Weighted clusters for the spin-1/2 ring-exchange model on the J₁–J₂ face-centred cubic lattice, J = (1, 0.2), K = −0.2

Spins 1/2 sit on the infinite J₁–J₂ face-centred cubic lattice. Its 3D cell has one site (A), and A(1,0,0) is A shifted by (1,0,0) cells. Each cell's nine bonds form two symmetry classes:
class 1, J₁ = 1: A–A(1,0,0), A–A(0,1,0), A–A(0,0,1), A–A(1,−1,0), A–A(1,0,1), A–A(0,1,1) (first neighbours, making a connected net)
class 2, J₂ = 0.2: A–A(1,1,1), A–A(1,−1,1), A–A(1,−1,−1) (second neighbours, making separate nets)
H = Σ J Sᵢ·Sⱼ + K Σ R counts each bond once, with K = −0.2 and ħ = 1. Each cell has a term R on the rings A–A(0,0,1)–A(1,−1,1)–A(1,−1,0), A–A(0,1,0)–A(1,1,1)–A(1,0,1) and A–A(0,1,1)–A(1,1,1)–A(1,0,0). It is the cyclic permutation of the four spins plus its inverse. Bound the ground-state energy per site, e.

Bounds are rounded outwards (lower ones down, upper ones up). Gaps and percentages come from the printed numbers.

Let c₁, c₂ be the means of ⟨S·S⟩ over each class and r that of ⟨R⟩ over the rings. Then e = 6c₁ + 0.6 c₂ − 0.6 r. One bond has S·S = −3/4, 1/4 at total spin 0, 1, with levels −0.75, 0.25 in class 1; −0.15, 0.05 in class 2. R lies between −2 and 2. Term by term, e ≥ −6 × 0.75 − 3 × 0.15 − 3 × 0.4 = −6.1500.

Any state bounds e from above. These repeat a unit along the given cell vectors, perhaps with commuting or disjoint gates on top, so that interval arithmetic can evaluate them on the infinite lattice.
optimized unit | repeated by | e ≤
two unentangled spins | (1,0,0) (1,−1,1) (0,1,1) | −0.75 + 10⁻⁶
one 16-site cluster | (3,−1,1) (1,1,3) (0,2,0) | −0.8623
one 16-site cluster joined by four 4-site gates | (3,−1,1) (1,1,3) (0,2,0) | −0.9091

For Anderson's cluster bound, spread one cell's total couplings, 6 for c₁, 0.6 for c₂ and −0.6 for r, over the matching terms in a cluster, to make an operator W. Averaged over its symmetry copies, ⟨W⟩ = e in the ground state, so e ≥ λ for its lowest eigenvalue λ. The weights can be tuned, and other terms added with weights that cancel over equivalent places, since neither changes that average. These are six of 50 clusters tried with tuned weights, each the best trade-off of bound and simplicity in its size range, except V, picked as a weaker contrast:
I, a 5-site simplex with one of its 38 neighbours: A, A(1,0,0), A(0,0,−1), A(1,−1,0), A(0,−1,−1), A(−1,0,0)
II, a tetrahedron with four of its 36 neighbours: A, A(1,0,0), A(0,0,−1), A(0,−1,−1), A(1,−1,0), A(1,−1,−1), A(−1,1,0), A(−1,1,−1)
III, a 6-site simplex with five of its 38 neighbours: A, A(1,0,0), A(0,0,−1), A(1,−1,0), A(0,−1,−1), A(1,−1,−1), A(−1,−2,−2), A(−1,−1,−1), A(0,−2,−1), A(−1,−1,−2), A(0,−2,−2)
IV, a class-1 tetrahedron with nine of its 36 neighbours: A, A(1,0,0), A(0,1,0), A(0,0,−1), A(0,1,1), A(0,1,−1), A(0,−1,−1), A(1,1,0), A(1,−1,0), A(1,0,1), A(1,0,−1), A(1,1,1), A(1,−1,−1)
V, A with twelve of its 18 neighbours: A, A(1,0,0), A(−1,0,0), A(0,1,0), A(0,−1,0), A(0,0,1), A(0,0,−1), A(1,−1,0), A(−1,1,0), A(1,0,1), A(−1,0,−1), A(0,1,1), A(0,−1,−1)
VI, a class-1 tetrahedron with twelve of its 36 neighbours: A, A(1,0,0), A(0,1,0), A(0,0,−1), A(1,1,0), A(1,−1,0), A(−1,1,0), A(1,0,1), A(1,0,−1), A(−1,0,−1), A(0,1,1), A(0,1,−1), A(0,−1,−1), A(1,1,1), A(1,−1,−1), A(−1,1,−1)

The table has certified lower bounds on e, with the number of free weights in brackets. The gap is from a row's best bound to the best trial state's energy, relative to 0.7591, that state's depth below the infinite-temperature energy −0.15.
cluster | sites | bonds by class | equal weights | tuned weights | added pair terms | added four-site terms | gap | seconds
I | 6 | 9+3 | −2.9362 | −1.9240 (7) | none free | −1.9148 (13) | 132% | 0.1
II | 8 | 15+5 | −2.0048 | −1.6367 (10) | none free | −1.5747 (33) | 88% | 0.3
III | 11 | 24+10 | −1.9656 | −1.5206 (5) | none free | −1.4924 (13) | 77% | 0.6
IV | 13 | 36+9 | −1.5619 | −1.4056 (9) | −1.3900 (13) | not run | 63% | 3
V | 13 | 36+12 | −1.6084 | −1.5238 (1) | none free | −1.5004 (4) | 78% | 1
VI | 16 | 48+12 | −1.5137 | −1.3367 (3) | −1.3365 (4) | not run | 56% | 23
On VI, tuned weights close 29% of the gap from −1.5137 and added pair terms 0.033%. The 11 sites of III beat the 13 of V by 0.008.

Number the sites of IV from 1 to 13. Each row's terms share its weight evenly.
for | terms | equal weight | mean in a ground state of that W | tuned weight
c₁ | 1–2, 2–3, 2–4 | 0.5 | −0.163 | 1.995
c₁ | 1–3, 1–4, 3–4 | 0.5 | −0.165 | 0.212
c₁ | 1–5, 1–7, 3–5, 3–6, 4–6, 4–7 | 1 | −0.123 | 0.072
c₁ | 1–9, 1–10, 3–8, 3–12, 4–11, 4–13 | 1 | −0.149 | 0.368
c₁ | 2–8, 2–9, 2–10, 2–11, 2–12, 2–13 | 1 | −0.112 | 3.38
c₁ | 5–10, 5–12, 6–8, 6–11, 7–9, 7–13 | 1 | −0.212 | −0.388
c₁ | 8–11, 9–13, 10–12 | 0.5 | −0.164 | 0.194
c₁ | 8–12, 9–10, 11–13 | 0.5 | −0.277 | 0.167
c₂ | 1–12, 1–13, 3–10, 3–11, 4–8, 4–9 | 0.4 | 0.173 | 0.601
c₂ | 2–5, 2–6, 2–7 | 0.2 | 0.155 | −0.001
r | 1–5–12–2, 3–5–10–2, 4–6–8–2, 6–3–2–11, 7–1–2–13, 7–4–2–9 | −0.4 | 1.103 | −0.599
r | 1–3–12–10, 4–1–9–13, 4–3–8–11 | −0.2 | 1.198 | −0.001
Equal weights let c₁ be −0.277 on 8–12 but −0.112 on the equivalent 2–8. Tuning gives these two terms the weights 0.056 and 0.56, and both means become −0.147 in a mixture of the tuned W's lowest states. For total Sᶻ = 1/2, 3/2, 5/2, 7/2, 9/2, W's lowest levels are −1.4057, −1.4057, −1.4057, −1.4008, −1.3265, and no other sector goes below the least of them. With these rounded weights, interval Cholesky factorization proves W ≥ −1.4057, so e ≥ −1.4057. The table's −1.4056 comes from a separate certificate, with the weights tuned to seven decimals.

That optimum still tells apart operators that the lattice makes equivalent. Added terms equalize the set below, the best of up to four tried, using three of the four further free weights.
added terms | mean beforehand | weight
S·S on 1–6, 3–7, 4–5 | 0.002 | −0.054
S·S on 1–8, 1–11, 3–9, 3–13, 4–10, 4–12 | −0.014 | 0
S·S on 5–8, 5–9, 6–12, 6–13, 7–10, 7–11 | −0.073 | −0.192
S·S on 8–10, 8–13, 9–11, 9–12, 10–13, 11–12 | 0.055 | 0.246
The twelve earlier weights are now 1.884, 0.103, −0.055, 0.332, 3.571, −0.284, 0.283, 0.166, 0.817, −0.217, −0.615, 0.015. With this rounding, W ≥ −1.3904, so e ≥ −1.3904, a gain of 0.0153. The table's −1.3900 comes from a separate certificate, with all 13 free weights tuned to seven decimals.

The best lower bound is the table's entry for VI with added pair terms, whose certificate isn't printed. So −1.3365 ≤ e ≤ −0.9091, which is 0.1591 to 0.5865 below the unentangled state's −0.75.
uncertified mean | optimum of cluster VI | best trial state | difference × coefficient in e
c₁ | −0.1400 | −0.1097 | 0.1818
c₂ | 0.1492 | 0.2041 | 0.0329
r | 0.9763 | 0.6220 | 0.2126
The last column adds up to 0.4273, which differs from cluster VI's gap of 0.4274 owing to rounding.

Retuning cluster IV, without added terms, at other values of K gives these bounds, beside its uncertified means:
K | e ≥ | c₁ | c₂ | r
−0.8 | −3.4281 | −0.09 | 0.18 | 1.24
−0.6 | −2.7147 | −0.13 | 0.17 | 1.15
−0.4 | −2.0443 | −0.14 | 0.17 | 1.09
0 | −0.8737 | −0.16 | 0.11 | −0.25
0.2 | −1.4039 | −0.14 | 0.02 | −1.00
0.6 | −2.6485 | −0.12 | −0.04 | −1.06
Used as a trial state at another K, the original ground state has energy e + (3r)(K + 0.2), which can't be below that row's bound. Since e ≤ −0.9091, K = 0 gives r ≥ (−0.8737 + 0.9091)/0.6 ≥ 0.059 and K = −0.8 gives r ≤ (−3.4281 + 0.9091)/(−1.8) ≤ 1.400.